Closed-form bounds for a benzenoid C₃₃H₁₉ radical of eight rings in the Hubbard model

The molecule is C₃₃H₁₉, with the SMILES [CH]1C=CC=C2C=C3C(=CC4=C5C(=CC=C4)C=C4C6=CC=CC=C6C6=CC=CC=C6C4=C35)C=C12. Its 33 carbons, numbered in that order, have one π orbital each, and the 40 bonds are 1–2–…–15, 16–17–…–31, 32–33, 1–33, 5–33, 7–31, 8–32, 10–15, 11–31, 12–16, 17–30, 18–23 and 24–29. The Hamiltonian is H = −t Σ hᵢⱼ + U Σ nᵢ↑nᵢ↓, where hᵢⱼ = Σσ (c†ᵢσ cⱼσ + h.c.) hops along a bond. Here t = 1 and U = 8, so energies are in units of t.

We bracket E₀, the lowest energy of this finite lattice model with 33 π electrons, from the bond graph and its spectrum. Working figures are rounded, while bounds come from interval arithmetic.

Bounds are rounded outwards (lower ones down, upper ones up), and working figures to the nearest. Gaps and percentages come from the printed bounds.

The graph is bipartite, with the 17 atoms 1, 3, 5, 7, 9, 11, 13, 15, 16, 18, 20, 22, 24, 26, 28, 30 and 32 on one sublattice and 16 on the other, so by Lieb's theorem the ground state has spin 1/2. Its adjacency matrix A has one zero eigenvalue, and the others are ±x, where y = x² solves y¹⁶ − 40y¹⁵ + 719y¹⁴ − … + 6370 = 0. So x = 2.64153, 2.41237, 2.23690, 1.98130, 1.83164, 1.80628, 1.41421, 1.37891, 1.31253, 1.21290, 1.18558, 1, 0.93087, 0.76183, 0.69962 and 0.46776. Dropping the repulsion gives E₀ ≥ −2Σx ≥ −46.549.

At half filling the repulsion equals 4Σ(nᵢ − 1)². Give each atom all of its repulsion and half of each hop. Its d neighbours act as one orbital with hopping √d/2, so that star's lowest energy is 2 − √(4 + d). With 19 of degree 2 and 14 of degree 3, E₀ ≥ −19×0.4495 − 14×0.6458 = −17.5817.

Langer and Mattis's bound splits H − 66 by spin, into two copies of Tσ + 2Σsᵢ(nᵢσ − ½), where Tσ is one spin's hopping and sᵢ = 2nᵢ,−σ − 1 = ±1 is conserved. With s the diagonal matrix of those signs, each is at least −½tr√(A² + 4 − 2(As + sA)). Changing sign on one sublattice reverses only the last term, so by concavity it can be dropped:
E₀ ≥ 66 − tr√(A² + 4) ≈ 66 − 2(3.3133 + 3.1336 + 3.0006 + 2.8152 + 2.7120 + 2.6949 + 2.4495 + 2.4293 + 2.3922 + 2.3390 + 2.3250 + 2.2361 + 2.2060 + 2.1402 + 2.1188 + 2.0540) − 2 = −16.7194, and the certified bound is E₀ ≥ −16.720.

For upper bounds, let the two spins fill the negative levels of −A with opposite staggered potentials ±Δ. At Δ = 3.7, with ω = √(x² + Δ²), each eigenvalue ±x contributes −x²/ω to the hopping energy and Δ/ω to the total staggered moment.

x | eigenvalues | ω | x²/ω | Δ/ω
2.64153 | 2 | 4.54617 | 1.53485 | 0.81387
2.41237 | 2 | 4.41696 | 1.31754 | 0.83768
2.23690 | 2 | 4.32362 | 1.15730 | 0.85576
1.98130 | 2 | 4.19709 | 0.93530 | 0.88156
1.83164 | 2 | 4.12855 | 0.81261 | 0.89620
1.80628 | 2 | 4.11736 | 0.79241 | 0.89863
1.41421 | 2 | 3.96106 | 0.50491 | 0.93409
1.37891 | 2 | 3.94859 | 0.48154 | 0.93704
1.31253 | 2 | 3.92591 | 0.43881 | 0.94246
1.21290 | 2 | 3.89373 | 0.37782 | 0.95025
1.18558 | 2 | 3.88531 | 0.36177 | 0.95230
1.00000 | 2 | 3.83275 | 0.26091 | 0.96536
0.93087 | 2 | 3.81530 | 0.22712 | 0.96978
0.76183 | 2 | 3.77762 | 0.15364 | 0.97945
0.69962 | 2 | 3.76556 | 0.12999 | 0.98259
0.46776 | 2 | 3.72945 | 0.05867 | 0.99210
0.00000 | 1 | 3.70000 | 0.00000 | 1.00000

The hopping energy is −19.09038, and the moment per atom is m = 0.926613. Each atom's double occupancy is (1 − mᵢ²)/4, and uneven moments only lower the total, so this spin-density wave's repulsion is at most 66(1 − m²) ≈ 9.33163, and E₀ ≤ −9.758. A self-consistent unrestricted determinant reaches −9.771, with |n↑ − n↓| = 0.94 (1, 2, 3, 4, 6, 9, 13, 14, 15, 16, 19, 20, 21, 22, 25, 26, 27, 28, 32) and 0.91 (5, 7, 8, 10, 11, 12, 17, 18, 23, 24, 29, 30, 31, 33) on the atoms in brackets.

A product of singlets puts the six-electron ground state on the hexagons {1, 2, 3, 4, 5, 33}, {10, 11, 12, 13, 14, 15}, {18, 19, 20, 21, 22, 23} and {24, 25, 26, 27, 28, 29} (at most −2.0481 each) and the two-electron one on 6–7, 8–32, 16–17 and 30–31 (4 − √20 = −0.4721 each), and leaves one electron on atom 9. The other 12 bonds average to zero, so E₀ ≤ −10.080.

With the product of singlets, −16.720 ≤ E₀ ≤ −10.080, a gap of 66% of that state's binding energy from separate atoms. Redoing the closed-form constructions at other U gives:

U | E₀ ≥ | ≤ spin-density wave | ≤ product of singlets | gap to the best of these
0.5 | −42.761 | −42.427 | −36.163 | 0.79%
1 | −39.385 | −38.306 | −32.650 | 2.8%
2 | −33.722 | −30.128 | −26.581 | 12%
4 | −25.655 | −18.307 | −17.988 | 40%
16 | −9.450 | −4.968 | −5.226 | 81%